Order of two Bloch levels at Γ in a square lattice with plane group p4gm

A particle in the infinite continuum has H = −∇² + V, with

V = −1.5 C₁
C₁ = sin 3x sin 2y − sin 2x sin 3y

Lengths are in units of a/2π and energies of (2πħ/a)²/2m, for a square of side a. Reciprocal vectors G = (h, j) have integer entries, and |G|² = h² + j².

At Bloch vector k = (0, 0), sector A is odd under (x, y) → (−x + π, y + π) and (−y + π, −x + π). Sector B is even under (−x + π, y + π), and odd under (x + π, −y + π). Bound their lowest levels, E_A and E_B, and Δ = E_B − E_A.

Bounds are rounded outwards (lower ones down, upper ones up). Percentages, and bounds on Δ for this V, come from the printed numbers.

Term by term V ≥ −(1.5×2) = −3, and subdividing the cell proves V ≥ v = −2.73.

Sector A has symmetrized waves of kinetic energy 1, 5, 9, …, of which ten are needed.

function | kinetic energy t | mean square
f₁ = cos x + cos y | 1 | 1
f₂ = cos 2x cos y + cos x cos 2y | 5 | 1/2
f₃ = cos 3x + cos 3y | 9 | 1
f₄ = sin 3x sin y − sin x sin 3y | 10 | 1/2
f₅ = cos 4x cos y + cos x cos 4y | 17 | 1/2
f₆ = sin 4x sin 2y − sin 2x sin 4y | 20 | 1/2
f₇ = cos 5x cos 2y + cos 2x cos 5y | 29 | 1/2
f₈ = cos 6x cos y + cos x cos 6y | 37 | 1/2
f₉ = cos 5x cos 4y + cos 4x cos 5y | 41 | 1/2
f₁₀ = cos 6x cos 3y + cos 3x cos 6y | 45 | 1/2

C₁f₁ = (1/2) f₄ + (1/2) f₆
Vf₁ = −0.75 f₄ − 0.75 f₆
C₁f₄ = (1/4) f₁ − (1/4) f₂ − (1/4) f₃ + (1/4) f₅ + (1/4) f₇ − (1/4) f₈ − (1/4) f₉ + (1/4) f₁₀
Vf₄ = −0.375 f₁ + 0.375 f₂ + 0.375 f₃ − 0.375 f₅ − 0.375 f₇ + 0.375 f₈ + 0.375 f₉ − 0.375 f₁₀

So f₁ has energy θ = 1, and squared couplings (after normalization) w₄ = 0.75²/2 = 0.28125 and w₆ = 0.75²/2 = 0.28125. Orthogonal to f₁ and f₄, H ≥ t + v ≥ 5 − 2.73 = 2.27. So E = 0.951 is a lower bound if the Schur complement of H − E on f₁ and f₄ is nonnegative. Each other function lowers that by at most the product of its couplings over t + v − E, which leaves [[a, b], [b, c]], with
a = 0.049 − 0.28125/16.319 ≥ 0.03176
c = 4.5245 − 0.0703125/1.319 − 0.140625/5.319 − 0.0703125/13.319 − 0.0703125/25.319 − 0.0703125/33.319 − 0.0703125/37.319 − 0.0703125/41.319 ≥ 4.431
b = −0.375
As a > 0 and ac ≥ b², E_A ≥ 0.951. From above, f₁ + u f₄ has energy (1 − 0.75 u + 5 u²)/(1 + 0.5 u²), and u = 0.083 gives E_A ≤ 0.9689.

Sector B starts at t = 1, 2, 4, …, of which ten are needed.

function | t | mean square
g₁ = sin x | 1 | 1/2
g₂ = cos 2x sin 2y | 8 | 1/4
g₃ = cos x sin 3y | 10 | 1/4
g₄ = sin 4x cos y | 17 | 1/4
g₅ = sin x cos 4y | 17 | 1/4
g₆ = cos 3x sin 3y | 18 | 1/4
g₇ = cos 4x sin 2y | 20 | 1/4
g₈ = sin 5x | 25 | 1/2
g₉ = sin 5x cos 4y | 41 | 1/4
g₁₀ = sin 4x cos 5y | 41 | 1/4

C₁g₁ = (1/2) g₂ − (1/2) g₃ + (1/2) g₆ − (1/2) g₇
Vg₁ = −0.75 g₂ + 0.75 g₃ − 0.75 g₆ + 0.75 g₇
C₁g₂ = (1/4) g₁ − (1/4) g₄ − (1/4) g₅ + (1/4) g₈ − (1/4) g₉ + (1/4) g₁₀
Vg₂ = −0.375 g₁ + 0.375 g₄ + 0.375 g₅ − 0.375 g₈ + 0.375 g₉ − 0.375 g₁₀

Here θ = 1, and w₂ = 0.75²/2 = 0.28125, w₃ = 0.75²/2 = 0.28125, w₆ = 0.75²/2 = 0.28125 and w₇ = 0.75²/2 = 0.28125. Keeping g₁ and g₂, with E = −0.74 below 2 − 2.73:
a = 1.74 − 0.28125/8.01 − 0.28125/16.01 − 0.28125/18.01 ≥ 1.671
c = 4.37 − 0.140625/15.01 − 0.140625/23.01 − 0.140625/39.01 ≥ 4.35
b = −0.375
As a > 0 and ac ≥ b², E_B ≥ −0.74. From above, g₁ + u g₂ has energy (1 − 0.75 u + 4 u²)/(1 + 0.5 u²), and u = 0.11 gives E_B ≤ 0.97.

So far −1.7089 ≤ Δ ≤ 0.019, which leaves the order open. Now let P project on a sector's n functions of least kinetic energy, listed above or not. Ritz's upper bound ignores the rest. Schur's lower bound keeps the couplings to them, but lowers V to −2.73 among them. Aronszajn's lowers W = V + 2.73 ≥ 0 to WP(PWP)⁻¹PW, and also bounds the second level, which Temple's inequality needs.

sector | n | Ritz (upper) | Schur | Aronszajn | Temple | (upper − best lower)/splitting | time
A | 1 | 1.000 | 0.938 | 0.939 | 0.557 | 108% | 2 ms
A | 3 | 1.000 | 0.937 | 0.940 | 0.856 | 107% | 2 ms
A | 7 | 0.953752 | 0.953670 | 0.953671 | 0.953091 | 0.14% | 2 ms
A | 16 | 0.9536854 | 0.9536767 | 0.9536768 | 0.9535747 | 0.015% | 2 ms
A | 36 | 0.95367722 | 0.95367721 | 0.95367721 | 0.95367718 | 1.8×10⁻⁵% | 3 ms
B | 1 | 1.00 | −0.74 | −0.74 | no bound | 3094% | 2 ms
B | 3 | 1.00 | 0.85 | 0.86 | −0.92 | 249% | 2 ms
B | 7 | 0.961 | 0.878 | 0.882 | −0.001 | 140% | 2 ms
B | 17 | 0.89767 | 0.89742 | 0.89742 | 0.88915 | 0.44% | 2 ms
B | 40 | 0.897456 | 0.897442 | 0.897442 | 0.896676 | 0.025% | 3 ms
B | 89 | 0.89744331 | 0.89744330 | 0.89744330 | 0.89744320 | 1.8×10⁻⁵% | 8 ms

Hence −0.05623392 ≤ Δ ≤ −0.05623390, and B is lower. Among all the levels at this k (uncertified), E_A is band 5 and E_B is shared by bands 3 and 4.

First-order perturbation theory gives Δ = 0, missing the splitting. Second order gives 1 − 0.28125/9 − 0.28125/19 ≈ 0.953947 for A, which is provably too high, by about 0.48% of |Δ|. For B it gives 1 − 0.28125/7 − 0.28125/9 − 0.28125/17 − 0.28125/19 ≈ 0.897225, which is provably too low, by about 0.39% of |Δ|.

With λV in place of V, the two unrounded second-order sums predict Δ ≈ −0.05672 λ².

λ | predicted | certified Δ
−1 | −0.0567 | [−0.0563, −0.0562]
0.25 | −0.00355 | [−0.00355, −0.00354]
0.5 | −0.0142 | [−0.0142, −0.0141]
1 | −0.0567 | [−0.0563, −0.0562]
2 | −0.227 | [−0.222, −0.221]
4 | −0.908 | [−1.05, −1.04]